Three different atoms in a one-dimensional trap

Atoms A, B and C of masses 3, 6 and 4 move on a continuous line, each in a harmonic trap with ħ = ω = 1. Pairs repel by gδ(x − x′), with g(AB) = 1, g(AC) = 2 and g(BC) = 2. E is the lowest level of odd parity of the internal motion, without the centre of mass's ½.

Bounds are rounded outwards (lower ones down, upper ones up). Gaps come from the printed numbers.

In mass-scaled coordinates this is a plane oscillator, where a pair of reduced mass μ makes a δ line of strength γ = g√μ: 1√2 = 1.4142 for AB, 2√(12/7) = 2.6186 for AC and 2√(12/5) = 3.0984 for BC. Each ordering fills a wedge of angle φ, with cos²φ = 2 × (12/7)/3² = 8/21 (51.89°) for BAC, cos²φ = 2 × (12/5)/6² = 2/15 (68.58°) for ABC and cos²φ = (12/7) × (12/5)/4² = 9/35 (59.53°) for ACB. Free levels are 2, 2, 4, 4, 4, 4, 6, 6, …, and hard cores on all three pairs give 1 + 180°/68.58° in ABC, so 2 ≤ E ≤ 3.625.

In the free states with (1, 0) and (0, 1) quanta along and across AB, √π V = 1.4142 × [[1, 0], [0, 0]] + 2.6186 × [[8/21, 0.4856], [0.4856, 13/21]] + 3.0984 × [[2/15, −0.3399], [−0.3399, 13/15]] ≈ [[2.825, 0.218], [0.218, 4.306]], with eigenvalues 2.794 and 4.337, so first order estimates 2 + 2.794/√π = 3.576.

Weinstein weakens each line by letting it act on only n Hermite modes. With G their free resolvent, each negative eigenvalue of 1/γ + G(ε) is a level lifted above ε. Take ε = 2.87 and the mode x exp(−x²/2), which leaves 1.37 for the motion across. On one line G = Γ(−0.435)/2Γ(0.065) = −0.12178. Between lines whose directions differ by θ, √π G = Σⱼ C(2j, j) 4⁻ʲ cos²ʲ⁻¹θ (cos²θ − 2j sin²θ)/(2j + 2 − ε):
AB and AC, θ = 51.89°: √(8/21) × [−1/0.87 − (3/7)/1.13 − (44/147)/3.13 − (200/1323)/5.13 − (640/9261)/7.13 + …], so the whole series gives G = −0.58103
AB and BC, θ = 68.58°: √(2/15) × [−1/0.87 − (4/5)/1.13 − (1/6)/3.13 − (19/675)/5.13 − (119/27000)/7.13 + …], so G = −0.39489
AC and BC, θ = 180° − 59.53°: −√(9/35) × [−1/0.87 − (43/70)/1.13 − (513/1960)/3.13 − (243/2800)/5.13 − 0.0264/7.13 + …], so G = 0.51451.
On AB, AC and BC, 1/γ + G = [[0.70711 − 0.12178, −0.58103, −0.39489], [−0.58103, 0.38188 − 0.12178, 0.51451], [−0.39489, 0.51451, 0.32275 − 0.12178]], with eigenvalues −0.313, −0.0078 and 1.37. Of two free levels under 2.87, none can stay, so E ≥ 2.87. At 2.92, [[0.634, −0.566, −0.389], [−0.566, 0.309, 0.504], [−0.389, 0.504, 0.250]] lifts one of two, too few.

Rayleigh–Ritz with polynomials in each wedge's polar coordinates gives upper bounds. Gaps are relative to the shift from 2, about 0.892.
n | trial functions | lower | upper | gap | time
1 | 6 | 2.87 | 3.09 | 25% | 0.13 s
2 | 18 | 2.8901 | 2.8936 | 0.39% | 0.14 s
4 | 60 | 2.89138 | 2.89158 | 0.022% | 0.17 s
8 | 126 | 2.891544 | 2.891574 | 0.0034% | 0.24 s
16 | 270 | 2.8915680 | 2.8915728 | 0.00054% | 0.46 s
32 | 432 | 2.89157196 | 2.89157280 | 9.4×10⁻⁵% | 1.0 s
So 2.89157196 ≤ E ≤ 2.89157280. Eight modes give 2.311 without AB (whose trial ⟨V⟩ is 0.320), 2.334 without AC (whose trial ⟨V⟩ is 0.026) and 2.201 without BC (whose trial ⟨V⟩ is 0.129).

The same methods enclose the other low levels of this symmetry.
level | free | bounds (lower at n = 8) | all cores hard
second | 2 | [3.253533, 3.253599] | 1 + 180°/59.53° ≈ 4.024 in ACB
third | 4 | [4.066944, 4.066946] | 1 + 180°/51.89° ≈ 4.469 in BAC
fourth | 4 | [4.809588, 4.809684] | 3 + 180°/68.58° ≈ 5.625 in ABC
fifth | 4 | [5.14889, 5.14915] | 3 + 180°/59.53° ≈ 6.024 in ACB
sixth | 4 | [5.351423, 5.351427] | 1 + 360°/68.58° ≈ 6.249 in ABC

Scaling all couplings:
g(AB), g(AC), g(BC) | lower at n = 16 | upper
0.1, 0.2, 0.2 | 2.1470732 | 2.1470734
0.5, 1, 1 | 2.5756660 | 2.5756677
2, 4, 4 | 3.1964798 | 3.1964887
10, 20, 20 | 3.538772 | 3.538784